The ground-state spin of Fe₈ as a sulfide-bridged trigonal prism with both ends capped

Sites 1, 8 are Fe²⁺ (s = 2); sites 2…7 are Fe³⁺ (s = 5/2). H = Σ J Sᵢ·Sⱼ over 15 bonds (model values, cm⁻¹):
J = 400 on 2–5, 3–6, 4–7
J = 200 on 2–3, 2–4, 3–4, 5–6, 5–7, 6–7
J = 100 on 1–2, 1–3, 1–4, 5–8, 6–8, 7–8
Without diagonalizing, which total spin from 0 to 19 has the least energy E(S)? M is the total Sᶻ.

Bounds are rounded outwards (lower ones down, upper ones up) unless marked “about”. Differences and the percentage come from the printed bounds.

Lieb–Mattis fails on the loop 1–2–3–1, with its 3 antiferromagnetic bonds. A best collinear state turns 3, 4, 5, 8 down and frustrates 1–2, 3–4, 5–8, 6–7, for an energy −18000 + 2×3500 = −11000 and |M| = 0.

S(A) sums the spins on the sites A, and a ⊗ b → c gives the sizes of two spins and of their sum. In a coupled state Sᵢ acts as gᵢS(A) (projection theorem), with g = 1 at first. Joining A to B adds the energy K times the product S(A)·S(B), where K = Σ J gᵢgⱼ over the bonds between them:
  Align S(1,7) to 9/2: g = 4/9 for s = 2 and 5/9 for s = 5/2.
  Align S(2,6) to 5: g = 1/2.
  Align S(3,5) to 5: g = 1/2.
  Align S(4,8) to 9/2: g = 4/9 for s = 2 and 5/9 for s = 5/2.
  S(2,6) with S(3,5), 5 ⊗ 5 → 0: product (0 − 30 − 30)/2 = −30, K = 2×200×(1/2)×(1/2) + 2×400×(1/2)×(1/2) = 300, energy −9000.
  S(1,7) with S(4,8), 9/2 ⊗ 9/2 → 0: product (0 − 24.75 − 24.75)/2 = −24.75, K = 2×100×(4/9)×(5/9) + 400×(5/9)×(5/9) = 14000/81, energy −38500/9.
So min E ≤ −9000 − 38500/9 = −119500/9, with S = 0. A matrix-product state certifies E(0) ≤ −14066. Any sector with a lower bound above that is out.

Split H − 900M into solvable pieces, whose minima add up to a lower bound. M′ is a piece's own M:
  400 S₂·S₅ − 400M′ is least at 5/2 ⊗ 5/2 → 0: 400×(−8.75) − 400×0 = −3500; likewise S₃·S₆ and S₄·S₇
  50 S(2,3,4)² − 150M′ is least at spin 1/2: 50×0.75 − 150×(1/2) = −37.5; likewise S(5,6,7)²
  50 S(1,2,3,4)² − 350M′ is least at spin 5/2: 50×8.75 − 350×(5/2) = −437.5; likewise S(5,6,7,8)²
Bonds in several pieces get their full J: 2×100 = 200 on 2–3 (and bonds equivalent by symmetry). The pieces' fields total 350 on 1, 8; 400 + 350 + 150 = 900 on 2…7. The field missing on single spins costs at most 2×550×2 = 2200. Subtract the squares' s(s+1) terms, 5850. The sum is −3×3500 − 2×37.5 − 2×437.5 − 2200 − 5850 = −19500, so at M = S, E(S) ≥ −19500 + 900S. That reaches −14066 at S ≈ 6.04, and excludes S ≥ 7.

A moment bound minimizes ⟨H⟩ requiring only ⟨O†O⟩ ≥ 0 for spin polynomials O of a given degree (at degree 3, scalars and vectors on connected sites), and that S² acts as S(S+1) in the moments used. Optimality adds two facts about a sector's lowest state: ⟨[H, Sᵢ·Sⱼ×Sₖ]⟩ = 0, and ⟨[O, [H, O]]⟩ ≥ 0 for O = Σ c Sᵢ·Sⱼ. Certified bounds on E(S) (costs are for S = 0), with a dash where one wasn't run:
S | multiplets | degree 1 (6 moments, <0.1 s) ≥ | degree 2 (59, <0.1 s) ≥ | + optimality (59, <0.1 s) ≥ | + degree 3 (305, 0.9 s) ≥ | trial ≤
0 | 2085 | −16051 | −14285 | −14219 | −14079 | −14066
1 | 6005 | −16029 | −14264 | −14199 | −14059 | −14039
2 | 9225 | −15987 | −14220 | −14152 | −14012 | –
3 | 11,425 | −15924 | −14151 | −14075 | −13934 | –
4 | 12,460 | −15834 | −14036 | – | – | –
5 | 12,370 | −15570 | −13588 | – | – | –
6 | 11,355 | −15071 | −12896 | – | – | –
The spins not listed are already excluded.

Degree 1 removes none; degree 2 removes S = 4, 5 and 6; optimality removes none; degree 3 removes S = 1, 2 and 3. E(0) is enclosed to 13 cm⁻¹ (0.092% of 14066). So the ground state has S = 0, as the collinear state suggests. The lowest level of another spin lies between −14059 + 14066 = 7 and −14039 + 14079 = 40 cm⁻¹ higher. In H − hM, no higher spin crosses before h = 7 cm⁻¹, about 7.5 T at g = 2 (0.9337 cm⁻¹ per tesla).

Uncertified, symmetrized ⟨Sᵢ·Sⱼ⟩ at S = 0 in the last relaxation (trial state in brackets), for one bond of each symmetry class: −1.07 (−1.05) on 1–2, −3.14 (−3.13) on 2–3, −8.06 (−8.06) on 2–5.